The order of the low levels of Be₄¹⁴⁺ (square, R = 0.8 bohr)

Two electrons move in the continuum around fixed nuclei: Be(1), Be(2), Be(3) and Be(4) go round a square of side R, where R = 0.8. In atomic units Ĥ = h₁ + h₂ + 1/r₁₂, with h = −∇²/2 − 4/r_Be(1) − 4/r_Be(2) − 4/r_Be(3) − 4/r_Be(4). Energies omit the nuclear repulsion, 4·16/0.8 + 2·16/1.1314 ≈ 108.284. The point group is D4h, with Be(1) at (0.57, 0, 0), Be(2) at (0, 0.57, 0), Be(3) at (−0.57, 0, 0) and Be(4) at (0, −0.57, 0). Levels are numbered 1¹A₁g, 2¹A₁g, … in each sector. How much of their order can be proved?

Bounds are rounded outwards (lower ones down, upper ones up). Gaps come from the printed numbers.

The states of h below −8.9 are counted by the eigenvalues above 1 of its Birman–Schwinger kernel. Expanding that in 1540 Sturmians, with a bound on the rest, shows that eigenvalue number 15 is at most 0.972, so there are only 14: 3×a₁g + 3×eu + b₁g + a₂u + b₂g + eg. Gaussian orbitals |i⟩ approximate those, and a₂u + 2×a₁g + b₂g + eg + 2×eu more allow for correlation. Bounds on their residuals prove h ≥ Σ eᵢ|i⟩⟨i| − 8.9(1 − P), where P projects on all 24. These are the main ones used below, with their radius about the centre of charge and their e:

orbital | √⟨r²⟩ | e
1a₁g | 0.559 | −24.315
1eu | 0.648 | −20.987
1b₁g | 0.704 | −18.019
1a₂u | 0.750 | −14.706
2a₁g | 0.85 | −13.058
1b₂g | 0.89 | −12.478

Without repulsion a configuration has its bare energy, the sum of its e. A state with an electron outside P is only known to lie above −24.315 − 8.9 = −33.215, a ceiling on every bound from these orbitals. Bazley's projection restores part of the repulsion: by Cauchy–Schwarz, 1/r₁₂ is at least the operator that is (Q r₁₂ Q)⁻¹ on a set Q of configurations and 0 elsewhere, so that replacement lowers every level. Here Q holds all 576 products, and the true Ĥ in the same space gives upper bounds (19 s). Each gap is relative to the level's distance below the one-electron ion at −24.313.

level | leading configuration (uncertified) | its bare energy | lower | upper | gap
1¹A₁g | (1a₁g)² 98% | −24.315 − 24.315 = −48.630 | −47.022 | −46.949 | 0.32%
1³Eu | 1a₁g 1eu over 99% | −24.315 − 20.987 = −45.302 | −44.159 | −44.141 | 0.091%
1¹Eu | 1a₁g 1eu 98% | −24.315 − 20.987 = −45.302 | −43.457 | −43.300 | 0.83%
1¹B₁g | 1a₁g 1b₁g 59% | −24.315 − 18.019 = −42.334 | −41.253 | −41.224 | 0.17%
1³B₁g | 1a₁g 1b₁g over 99% | −24.315 − 18.019 = −42.334 | −41.103 | −41.037 | 0.39%
1³A₂g | (1eu)² over 99% | −20.987 − 20.987 = −41.974 | −40.738 | −40.710 | 0.17%
1¹B₂g | (1eu)² over 99% | −20.987 − 20.987 = −41.974 | −40.705 | −40.662 | 0.26%
2¹A₁g | (1eu)² 97% | −20.987 − 20.987 = −41.974 | −40.309 | −40.124 | 1.2%
2¹B₁g | (1eu)² 59% | −20.987 − 20.987 = −41.974 | −39.884 | −39.462 | 2.8%
2³Eu | 1eu 1b₁g over 99% | −20.987 − 18.019 = −39.006 | −37.963 | −37.921 | 0.31%
1³A₂u | 1a₁g 1a₂u over 99% | −24.315 − 14.706 = −39.021 | −37.839 | −37.805 | 0.25%
1¹A₂u | 1a₁g 1a₂u 99% | −24.315 − 14.706 = −39.021 | −37.626 | −37.538 | 0.67%
2¹Eu | 1eu 1b₁g 97% | −20.987 − 18.019 = −39.006 | −37.281 | −36.963 | 2.5%
1³A₁g | 1a₁g 2a₁g 99% | −24.315 − 13.058 = −37.373 | −36.210 | −36.161 | 0.41%
3¹A₁g | 1a₁g 2a₁g 97% | −24.315 − 13.058 = −37.373 | −35.981 | −35.845 | 1.2%
1³B₂g | 1a₁g 1b₂g over 99% | −24.315 − 12.478 = −36.793 | −35.673 | −35.632 | 0.36%
2¹B₂g | 1a₁g 1b₂g 98% | −24.315 − 12.478 = −36.793 | −35.559 | −35.447 | 1.0%
4¹A₁g | (1b₁g)² 71% | −18.019 − 18.019 = −36.038 | −34.669 | −34.501 | 1.6%
1¹Eg | 1eu 1a₂u 62% | −20.987 − 14.706 = −35.693 | −34.642 | −34.616 | 0.25%
1³Eg | 1eu 1a₂u 79% | −20.987 − 14.706 = −35.693 | −34.575 | −34.541 | 0.33%

The same calculation puts every other level at −34.376 or above, so exactly 9·1 + 3·2 + 5·3 + 3·6 = 48 states lie lower, counting each level's spin and spatial degeneracy. The proved order is 1¹A₁g < 1³Eu < 1¹Eu < 1¹B₁g < 1³B₁g < 1³A₂g < 1¹B₂g < 2¹A₁g < 2¹B₁g < 2³Eu < 1³A₂u < 1¹A₂u < 2¹Eu < 1³A₁g < 3¹A₁g < 1³B₂g < 2¹B₂g < {4¹A₁g, 1¹Eg, 1³Eg}, with chains of overlapping enclosures in braces. Within braces, 1¹Eg lies below 1³Eg.

Separate Temple–Lehmann bounds with correlated Gaussians narrow 1¹A₁g to [−46.9538616, −46.9537775], 1³Eu to [−44.142431, −44.141974] and 1¹Eu to [−43.312954, −43.312096].

Where one configuration makes up at least half of both a triplet and a singlet of the same symmetry, the best of these enclosures test Hund's rule. The means are those of the pure configuration in each spin:

configuration | levels | ⟨r₁₂⟩ | ⟨1/r₁₂⟩ | singlet − triplet | lower level
1a₁g 1eu | 1³Eu, 1¹Eu | 0.953, 0.628 | 1.17, 2.12 | [0.829020, 0.830335] | triplet
1a₁g 1b₁g | 1³B₁g, 1¹B₁g | 0.859, 0.802 | 1.30, 1.85 | [−0.216, −0.121] | singlet
1eu 1b₁g | 2³Eu, 2¹Eu | 1.04, 0.718 | 1.08, 2.05 | [0.640, 1.000] | triplet
1a₁g 1a₂u | 1³A₂u, 1¹A₂u | 0.930, 0.818 | 1.23, 1.54 | [0.179, 0.301] | triplet
1a₁g 2a₁g | 1³A₁g, 3¹A₁g | 0.950, 0.901 | 1.24, 1.61 | [0.180, 0.365] | triplet
1a₁g 1b₂g | 1³B₂g, 2¹B₂g | 0.986, 0.962 | 1.18, 1.38 | [0.073, 0.226] | triplet
1eu 1a₂u | 1³Eg, 1¹Eg | 0.937, 0.923 | 1.23, 1.35 | [−0.101, −0.041] | singlet